The ground-state spin of spins 1/2 and 2 on a 9-site fragment of the face-centred cubic lattice

Sites 1, 4, 5, 6, 9 have spin s = 2; sites 2, 3, 7, 8 have spin s = 1/2. H = Σ J Sᵢ·Sⱼ over 16 bonds:
J = 3 on 1–2, 1–3, 2–5, 2–6, 3–5, 3–6, 4–7, 4–8, 5–7, 5–8, 7–9, 8–9
J = 2 on 1–5, 2–3, 5–9, 7–8
Without diagonalizing, which total spin from 0 to 12 has the least energy E(S)? M is the total Sᶻ.

Bounds are rounded outwards (lower ones down, upper ones up). Differences and the percentage come from the printed bounds.

Lieb–Mattis fails on the loop 1–2–3–1, with its 3 antiferromagnetic bonds. A best collinear state turns 2, 3, 4, 5 down and frustrates 2–3, 2–5, 3–5, 7–8, 7–9, 8–9, for an energy −53 + 2×13 = −27 and |M| = 2. Others tie with it at |M| = 0 and 4.

S(A) sums the spins on the sites A, and a ⊗ b → c gives the sizes of two spins and of their sum. In a coupled state Sᵢ acts as gᵢS(A) (projection theorem), with g = 1 at first. Joining A to B adds the energy K times the product S(A)·S(B), where K = Σ J gᵢgⱼ over the bonds between them:
  Align S(1,9) to 4: g = 1/2.
  Align S(2,3) to 1: g = 1/2, inner bonds 2×0.25 = 0.5.
  Align S(7,8) to 1: g = 1/2, inner bonds 2×0.25 = 0.5.
  S(1,9) with S₅, 4 ⊗ 2 → 2: product (6 − 20 − 6)/2 = −10, K = 2×2×(1/2) = 2, energy −20; g scales by (20 − 10)/6 = 5/3 and −2/3.
  S₄ with S(7,8), 2 ⊗ 1 → 1: product (2 − 6 − 2)/2 = −3, K = 2×3×(1/2) = 3, energy −9; g scales by (6 − 3)/2 = 3/2 and −1/2.
  S(2,3) with S₆, 1 ⊗ 2 → 1: product (2 − 2 − 6)/2 = −3, K = 2×3×(1/2) = 3, energy −9; g scales by (2 − 3)/2 = −1/2 and 3/2.
  S(1,5,9) with S(4,7,8), 2 ⊗ 1 → 3: product (12 − 6 − 2)/2 = 2, K = 2×3×(−2/3)×(−1/4) + 2×3×(−1/4)×(5/6) = −0.25, energy −0.5; g scales by (6 + 2)/12 = 2/3 and 1/3.
  S(1,4,5,7,8,9) with S(2,3,6), 3 ⊗ 1 → 4: product (20 − 12 − 2)/2 = 3, K = 2×3×(−1/4)×(5/9) + 2×3×(−4/9)×(−1/4) = −1/6, energy −0.5.
So min E ≤ 2×0.5 − 20 − 2×9 − 2×0.5 = −38, with S = 4. A matrix-product state certifies E(4) ≤ −41.075. Any sector with a lower bound above that is out.

Split H − 8.2M into solvable pieces, whose minima add up to a lower bound. M′ is a piece's own M:
  0.4 S₂·S₆ − M′ is least at 1/2 ⊗ 2 → 3/2: 0.4×(−1.5) − 1×(3/2) = −2.1; likewise S₃·S₆, S₄·S₇ and S₄·S₈
  0.4 S₅·S(1,9) − 1.8M′ is least at 2 ⊗ 4 → 4: 0.4×(−3) − 1.8×4 = −8.4
  0.2 S(2,3,6)² − 0.8M′ is least at spin 1: 0.2×2 − 0.8×1 = −0.4; likewise S(4,7,8)²
  0.8 S(1,2,3,5)² − 3.2M′ is least at spin 1: 0.8×2 − 3.2×1 = −1.6; likewise S(5,7,8,9)²
  0.8 S(1,6)·S(2,3) − 3.2M′ is least at 4 ⊗ 1 → 3: 0.8×(−5) − 3.2×3 = −13.6; likewise S(4,9)·S(7,8)
  0.6 S(2,3)·S(1,5,6) is least at 1 ⊗ 6 → 5: 0.6×(−7) = −4.2; likewise S(7,8)·S(4,5,9)
  0.8 S(2,3)·S(5,6) is least at 1 ⊗ 4 → 3: 0.8×(−5) = −4; likewise S(4,5)·S(7,8)
Bonds in several pieces get their full J: 1.6 + 0.8 + 0.6 = 3 on 1–2, 2–5; 1.6 + 0.4 = 2 on 1–5, 2–3; 2×0.8 + 0.6 + 2×0.4 = 3 on 2–6 (and bonds equivalent by symmetry). The pieces' fields total 2×3.2 + 1.8 = 8.2 on 1, 5, 9; 2×3.2 + 1 + 0.8 = 8.2 on 2, 3, 7, 8; 3.2 + 2×1 + 0.8 = 6 on 4, 6. The field missing on single spins costs at most 2×2.2×2 = 8.8. Subtract the squares' s(s+1) terms, 24.6. The sum is −4×2.1 − 8.4 − 2×0.4 − 2×1.6 − 2×13.6 − 2×4.2 − 2×4 − 8.8 − 24.6 = −97.8, so at M = S, E(S) ≥ −97.8 + 8.2S. That reaches −41.075 at S ≈ 6.92, and excludes S ≥ 7.

A moment bound minimizes ⟨H⟩ requiring only ⟨O†O⟩ ≥ 0 for spin polynomials O of a given degree (at degree 3, scalars and vectors on connected sites), and that S² acts as S(S+1) in the moments used. Optimality adds two facts about a sector's lowest state: ⟨[H, Sᵢ·Sⱼ×Sₖ]⟩ = 0, and ⟨[O, [H, O]]⟩ ≥ 0 for O = Σ c Sᵢ·Sⱼ. Certified bounds on E(S) (costs are for S = 4), with a dash where one wasn't run:
S | multiplets | degree 1 (13 moments, <0.1 s) ≥ | degree 2 (152, <0.1 s) ≥ | + optimality (152, 0.1 s) ≥ | + degree 3 (460, 0.4 s) ≥ | trial ≤
0 | 232 | −59.695 | −41.586 | −41.466 | −41.110 | −41.062
1 | 648 | −59.956 | −41.896 | −41.692 | −41.295 | −41.074
2 | 930 | −59.956 | −42.065 | −41.826 | −41.388 | −41.027
3 | 1032 | −59.956 | −42.201 | −41.906 | −41.435 | −40.963
4 | 968 | −59.956 | −42.200 | −41.868 | −41.390 | −41.075
5 | 792 | −59.956 | −41.269 | −41.037 | −40.588 | −40.495
6 | 568 | −59.381 | −38.355 | – | – | –
The spins not listed are already excluded.

Degree 1 removes none; degree 2 removes S = 6; optimality removes S = 5; degree 3 removes none. E(4) is enclosed to 0.315 (0.77% of 41.075). The bounds don't decide among S = 0 to 4. The trial energy for S = 1 is level with that for 4 to within rounding, and E(1) is enclosed to 0.221.

Uncertified mean ⟨Sᶻᵢ⟩ at M = S = 4 in the last relaxation (trial state in brackets): 1.26 (1.25) on {1,9}, −0.28 (−0.29) on {2,3,7,8}, 1.53 (1.59) on {4,6}, −0.44 (−0.50) on {5}. Over all sites they add up to M, apart from rounding.